The order of the low levels of Li₃⁷⁺ (isosceles triangle with apex angle 90°, R = 0.8 bohr)

Two electrons move in the continuum around fixed nuclei: Li(1) and Li(3) are each a distance R from Li(2), at an angle of 90°, where R = 0.8. In atomic units Ĥ = h₁ + h₂ + 1/r₁₂, with h = −∇²/2 − 3/r_Li(1) − 3/r_Li(2) − 3/r_Li(3). Energies omit the nuclear repulsion, 2·9/0.8 + 9/1.1314 ≈ 30.455. The point group is C2v, with Li(1) at (0, 0.57, −0.19), Li(2) at (0, 0, 0.38) and Li(3) at (0, −0.57, −0.19). Levels are numbered 1¹A₁, 2¹A₁, … in each sector. How much of their order can be proved?

Bounds are rounded outwards (lower ones down, upper ones up). Gaps come from the printed numbers.

The states of h below −1.97 are counted by the eigenvalues above 1 of its Birman–Schwinger kernel. Expanding that in 1950 Sturmians, with a bound on the rest, shows that eigenvalue number 30 is at most 0.967, so there are only 29: 12×a₁ + 7×b₂ + 7×b₁ + 3×a₂. Gaussian orbitals |i⟩ approximate those, and 5×a₁ + 3×b₂ + a₂ + 2×b₁ more allow for correlation. Bounds on their residuals prove h ≥ Σ eᵢ|i⟩⟨i| − 1.97(1 − P), where P projects on all 40. These are the main ones used below, with their radius about the centre of charge, their mean inverse distance from each kind of centre (which shows where they sit) and their e:

orbital | √⟨r²⟩ | ⟨1/r_Li(1)⟩ | ⟨1/r_Li(2)⟩ | e
1a₁ | 0.579 | 1.70 | 2.50 | −12.920
1b₂ | 0.763 | 2.18 | 1.27 | −9.950
2a₁ | 0.761 | 1.59 | 2.28 | −8.804
1b₁ | 0.953 | 1.09 | 1.25 | −6.543
3a₁ | 1.2 | 1.05 | 1.16 | −5.536
4a₁ | 1.3 | 1.05 | 0.86 | −4.970
2b₂ | 1.2 | 1.01 | 1.09 | −4.762
1a₂ | 1.3 | 0.92 | 0.85 | −4.305

Without repulsion a configuration has its bare energy, the sum of its e. A state with an electron outside P is only known to lie above −12.920 − 1.97 = −14.890, a ceiling on every bound from these orbitals. Bazley's projection restores part of the repulsion: by Cauchy–Schwarz, 1/r₁₂ is at least the operator that is (Q r₁₂ Q)⁻¹ on a set Q of configurations and 0 elsewhere, so that replacement lowers every level. Here Q holds all 1600 products, and the true Ĥ in the same space gives upper bounds (26 s). Each gap is relative to the level's distance below the one-electron ion at −12.914.

level | leading configuration (uncertified) | its bare energy | lower | upper | gap
1¹A₁ | (1a₁)² 98% | −12.920 − 12.920 = −25.840 | −24.246 | −24.155 | 0.81%
1³B₂ | 1a₁ 1b₂ over 99% | −12.920 − 9.950 = −22.870 | −21.826 | −21.796 | 0.34%
1¹B₂ | 1a₁ 1b₂ 98% | −12.920 − 9.950 = −22.870 | −21.283 | −21.171 | 1.4%
1³A₁ | 1a₁ 2a₁ over 99% | −12.920 − 8.804 = −21.724 | −20.615 | −20.584 | 0.40%
2¹A₁ | 1a₁ 2a₁ 93% | −12.920 − 8.804 = −21.724 | −20.133 | −20.005 | 1.8%
3¹A₁ | (1b₂)² 89% | −9.950 − 9.950 = −19.900 | −18.516 | −18.395 | 2.2%
1³B₁ | 1a₁ 1b₁ 99% | −12.920 − 6.543 = −19.463 | −18.451 | −18.428 | 0.42%
1¹B₁ | 1a₁ 1b₁ 98% | −12.920 − 6.543 = −19.463 | −18.270 | −18.207 | 1.2%
2³B₂ | 1b₂ 2a₁ over 99% | −9.950 − 8.804 = −18.754 | −17.754 | −17.720 | 0.71%
2³A₁ | 1a₁ 3a₁ 97% | −12.920 − 5.536 = −18.456 | −17.561 | −17.537 | 0.52%
2¹B₂ | 1b₂ 2a₁ 85% | −9.950 − 8.804 = −18.754 | −17.414 | −17.319 | 2.2%
4¹A₁ | 1a₁ 3a₁ 91% | −12.920 − 5.536 = −18.456 | −17.409 | −17.339 | 1.6%
3³A₁ | 1a₁ 4a₁ 97% | −12.920 − 4.970 = −17.890 | −17.060 | −17.036 | 0.58%
5¹A₁ | 1a₁ 4a₁ 91% | −12.920 − 4.970 = −17.890 | −16.990 | −16.932 | 1.4%
3³B₂ | 1a₁ 2b₂ 98% | −12.920 − 4.762 = −17.682 | −16.799 | −16.765 | 0.88%
3¹B₂ | 1a₁ 2b₂ 82% | −12.920 − 4.762 = −17.682 | −16.689 | −16.598 | 2.5%
1³A₂ | 1a₁ 1a₂ 98% | −12.920 − 4.305 = −17.225 | −16.437 | −16.401 | 1.0%
1¹A₂ | 1a₁ 1a₂ 94% | −12.920 − 4.305 = −17.225 | −16.434 | −16.393 | 1.2%

The same calculation puts every other level at −16.384 or above, so exactly 10·1 + 8·3 = 34 states lie lower, counting each level's spin and spatial degeneracy. The proved order is 1¹A₁ < 1³B₂ < 1¹B₂ < 1³A₁ < 2¹A₁ < {3¹A₁, 1³B₁} < 1¹B₁ < 2³B₂ < 2³A₁ < {2¹B₂, 4¹A₁} < 3³A₁ < 5¹A₁ < 3³B₂ < 3¹B₂ < {1³A₂, 1¹A₂}, with overlapping enclosures in braces. Repulsion puts 2³A₁ below 2¹B₂, although 1a₁ 3a₁ starts 0.298 above 1b₂ 2a₁.

Separate Temple–Lehmann bounds with correlated Gaussians narrow 1¹A₁ to [−24.1607860, −24.1607500], 1³B₂ to [−21.7974270, −21.7973930] and 1¹B₂ to [−21.1779264, −21.1778718].

Where one configuration makes up at least half of both a triplet and a singlet of the same symmetry, the best of these enclosures test Hund's rule. The means are those of the pure configuration in each spin:

configuration | levels | ⟨r₁₂⟩ | ⟨1/r₁₂⟩ | singlet − triplet | lower level
1a₁ 1b₂ | 1³B₂, 1¹B₂ | 1.05, 0.735 | 1.07, 1.79 | [0.6194666, 0.6195552] | triplet
1a₁ 2a₁ | 1³A₁, 2¹A₁ | 0.993, 0.753 | 1.15, 1.87 | [0.451, 0.610] | triplet
1a₁ 1b₁ | 1³B₁, 1¹B₁ | 1.10, 0.966 | 1.06, 1.33 | [0.158, 0.244] | triplet
1b₂ 2a₁ | 2³B₂, 2¹B₂ | 1.11, 0.885 | 1.03, 1.56 | [0.306, 0.435] | triplet
1a₁ 3a₁ | 2³A₁, 4¹A₁ | 1.24, 1.19 | 0.951, 1.18 | [0.128, 0.222] | triplet
1a₁ 4a₁ | 3³A₁, 5¹A₁ | 1.35, 1.33 | 0.863, 0.961 | [0.046, 0.128] | triplet
1a₁ 2b₂ | 3³B₂, 3¹B₂ | 1.25, 1.23 | 0.944, 1.06 | [0.076, 0.201] | triplet
1a₁ 1a₂ | 1³A₂, 1¹A₂ | 1.38, 1.36 | 0.851, 0.908 | [−0.033, 0.044] | undecided